A rational local energy for a sum of exponentials

(a) A particle in three dimensions has H = −∇² + V with V = −20e^(−2r) + 2e^(−3r) (ħ²/2m = 1). E₀ is its lowest energy. Bound E₀ by Barta's inequality, with a polynomial factor in the positive function, and by a trial state.
(b) As in (a), with V = −60e^(−2r) + 2e^(−3r).

Bounds are rounded outwards (lower ones down, upper ones up). Gaps and percentages come from the rounded numbers as printed.

(a) The ground state has no node, so work among s states. On u = rψ, with u(0) = 0, H acts as −u″ + Vu. Put z = 1 − e^(−r) ∈ (0, 1), so that z′ = 1 − z and V = −18 + 34z − 14z² − 2z³.

If u > 0 and U = Hu/u, the energy of any gu is ∫u²(g′² + Ug²), so E₀ ≥ inf U.

Take u = φ = z e^(−3r/2). Then
  u′/φ = 1/z − 5/2
  u″/φ = 25/4 − 4/z
  U = 4/z − 97/4 + 34z − 14z² − 2z³
  z(U + 13/4) = 4 − 21z + 34z² − 14z³ − 2z⁴ = (z − 5/12)²[(1 − z)(53/3 + 2z) + 21/8] + (z − 37/54)² + 715/93312 ≥ 0
so E₀ ≥ −13/4 = −3.25.

Take u = (1 + 23z/12)φ with φ = z e^(−19r/12). Then
  u′/φ = 1/z + 5/4 − 989z/144
  u″/φ = −1/(3z) − 2443/144 + 42527z/1728
  U = (1/(3z) − 149/144 − 43391z/1728 + 307z²/6 − 173z³/6 − 23z⁴/6)/(1 + 23z/12)
  z(12 + 23z)(U + 361/144) = 4 + 53z/3 − 731z²/3 + 614z³ − 346z⁴ − 46z⁵ = (1 − z)[z(z − 1/3)²(1268/3 + 46z) + (164/3)(z − 1/4)² + 7/12 + 55z/27] ≥ 0
so E₀ ≥ −361/144 > −2.507.

Upper bound. The mean energy of any trial state is at least E₀. The state u = z e^(−ar) has ⟨zⁿ⁺¹⟩/⟨zⁿ⟩ = (n + 3)/(2a + n + 3), and kinetic energy a(a + 1). So ⟨H⟩ = a(a + 1) − 18 + 102/(2a + 3) − 84/((a + 2)(2a + 3)) − 60/((a + 2)(2a + 3)(2a + 5)), which has a minimum near a = 1.15, and a = 1 gives E₀ ≤ 2 − 18 + 102/5 − 28/5 − 4/7 = −62/35 < −1.771.

A more flexible state does better. Take u = (1 + 5z/2)φ with φ = z e^(−7r/4), so that u′/φ = 1/z + 9/4 − 75z/8. Averaging over the normalized φ², ⟨zⁿ⁺¹⟩/⟨zⁿ⟩ = 2(n + 3)/(2n + 13), so ⟨1/z²⟩ = 99/8, ⟨1/z⟩ = 11/4, ⟨z⟩ = 6/13, ⟨z²⟩ = 16/65, ⟨z³⟩ = 32/221, ⟨z⁴⟩ = 384/4199 and ⟨z⁵⟩ = 256/4199. Then
  norm = ⟨1 + 5z + 25z²/4⟩ = 1 + 30/13 + 20/13 = 63/13
  kinetic = ⟨1/z² + 9/(2z) − 219/16 − 675z/16 + 5625z²/64⟩ = 99/8 + 99/8 − 219/16 − 2025/104 + 1125/52 = 2751/208
  potential = ⟨−18 − 56z + 87z²/2 + 281z³/2 − 195z⁴/2 − 25z⁵/2⟩ = −18 − 336/13 + 696/65 + 4496/221 − 2880/323 − 3200/4199 = −36294/1615
and E₀ ≤ (2751/208 − 36294/1615)/(63/13) < −1.908.

So −2.507 ≤ E₀ ≤ −1.908, a gap of 31% of the binding energy. Numerically (uncertified) E₀ ≈ −1.9116. On the same scale the lower bounds −3.250 and −2.507 miss it by 70% and 31%, and the upper bounds −1.771 and −1.908 by 7.4% and 0.19%.

(b) Put z = 1 − e^(−r) ∈ (0, 1), so that z′ = 1 − z and V = −58 + 114z − 54z² − 2z³.

Take u = φ = z e^(−3r). Then
  u′/φ = 1/z − 4
  u″/φ = 16 − 7/z
  U = 7/z − 74 + 114z − 54z² − 2z³
  z(U + 22) = 7 − 52z + 114z² − 54z³ − 2z⁴ = (z − 1/4)²[(1 − z)(57 + 2z) + 177/40] + (126/5)(z − 17/48)² ≥ 0
so E₀ ≥ −22.

Take u = (1 + 9z/2)φ with φ = z e^(−4r). Then
  u′/φ = 1/z + 4 − 27z
  u″/φ = 162z − 74
  U = (16 − 309z + 459z² − 245z³ − 9z⁴)/(1 + 9z/2)
  (2 + 9z)(U + 55/3) = 206/3 − 453z + 918z² − 490z³ − 18z⁴ = (z − 1/3)²[(1 − z)(520 + 18z) + 3353/60] + (189/20)(z − 19/27)² ≥ 0
so E₀ ≥ −55/3 > −18.334.

Take u = (1 + 14z/3 + 5z²)φ with φ = z e^(−25r/6). Then
  u′/φ = 1/z + 25/6 − 124z/9 − 215z²/6
  u″/φ = −589/12 − 1217z/54 + 9245z²/36
  U = (−107/12 − 7243z/54 − 2477z²/36 + 316z³ − 838z⁴/3 − 10z⁵)/(1 + 14z/3 + 5z²)
  (1 + 3z)(3 + 5z)(U + 625/36) = 76/3 − 478z/3 + 54z² + 948z³ − 838z⁴ − 30z⁵ = (1 − z)[(z − 1/4)²(2365/8 + 883z + 30z²) + 64(z − 331/1024)² + 8341/49152] ≥ 0
so E₀ ≥ −625/36 > −17.362.

Upper bound. The state u = z e^(−ar) has ⟨zⁿ⁺¹⟩/⟨zⁿ⟩ = (n + 3)/(2a + n + 3), and kinetic energy a(a + 1). So ⟨H⟩ = a(a + 1) − 58 + 342/(2a + 3) − 324/((a + 2)(2a + 3)) − 60/((a + 2)(2a + 3)(2a + 5)), which has a minimum near a = 2.58, and a = 3 gives E₀ ≤ 12 − 58 + 38 − 36/5 − 4/33 = −2528/165 < −15.321.

A more flexible state does better. Take u = (1 + 7z)φ with φ = z e^(−4r), so that u′/φ = 1/z + 9 − 42z. Averaging over the normalized φ², ⟨zⁿ⁺¹⟩/⟨zⁿ⟩ = (n + 3)/(n + 11), so ⟨1/z²⟩ = 45, ⟨1/z⟩ = 5, ⟨z⟩ = 3/11, ⟨z²⟩ = 1/11, ⟨z³⟩ = 5/143, ⟨z⁴⟩ = 15/1001 and ⟨z⁵⟩ = 1/143. Then
  norm = ⟨1 + 14z + 49z²⟩ = 1 + 42/11 + 49/11 = 102/11
  kinetic = ⟨1/z² + 18/z − 3 − 756z + 1764z²⟩ = 45 + 90 − 3 − 2268/11 + 1764/11 = 948/11
  potential = ⟨−58 − 698z − 1300z² + 4828z³ − 2674z⁴ − 98z⁵⟩ = −58 − 2094/11 − 1300/11 + 24140/143 − 5730/143 − 98/143 = −34104/143
and E₀ ≤ (948/11 − 34104/143)/(102/11) = −3630/221 < −16.425.

So −17.362 ≤ E₀ ≤ −16.425, a gap of 5.7% of the binding energy. Numerically (uncertified) E₀ ≈ −16.4478. On the same scale the lower bounds −22.000, −18.334 and −17.362 miss it by 34%, 11% and 5.6%, and the upper bounds −15.321 and −16.425 by 6.9% and 0.14%.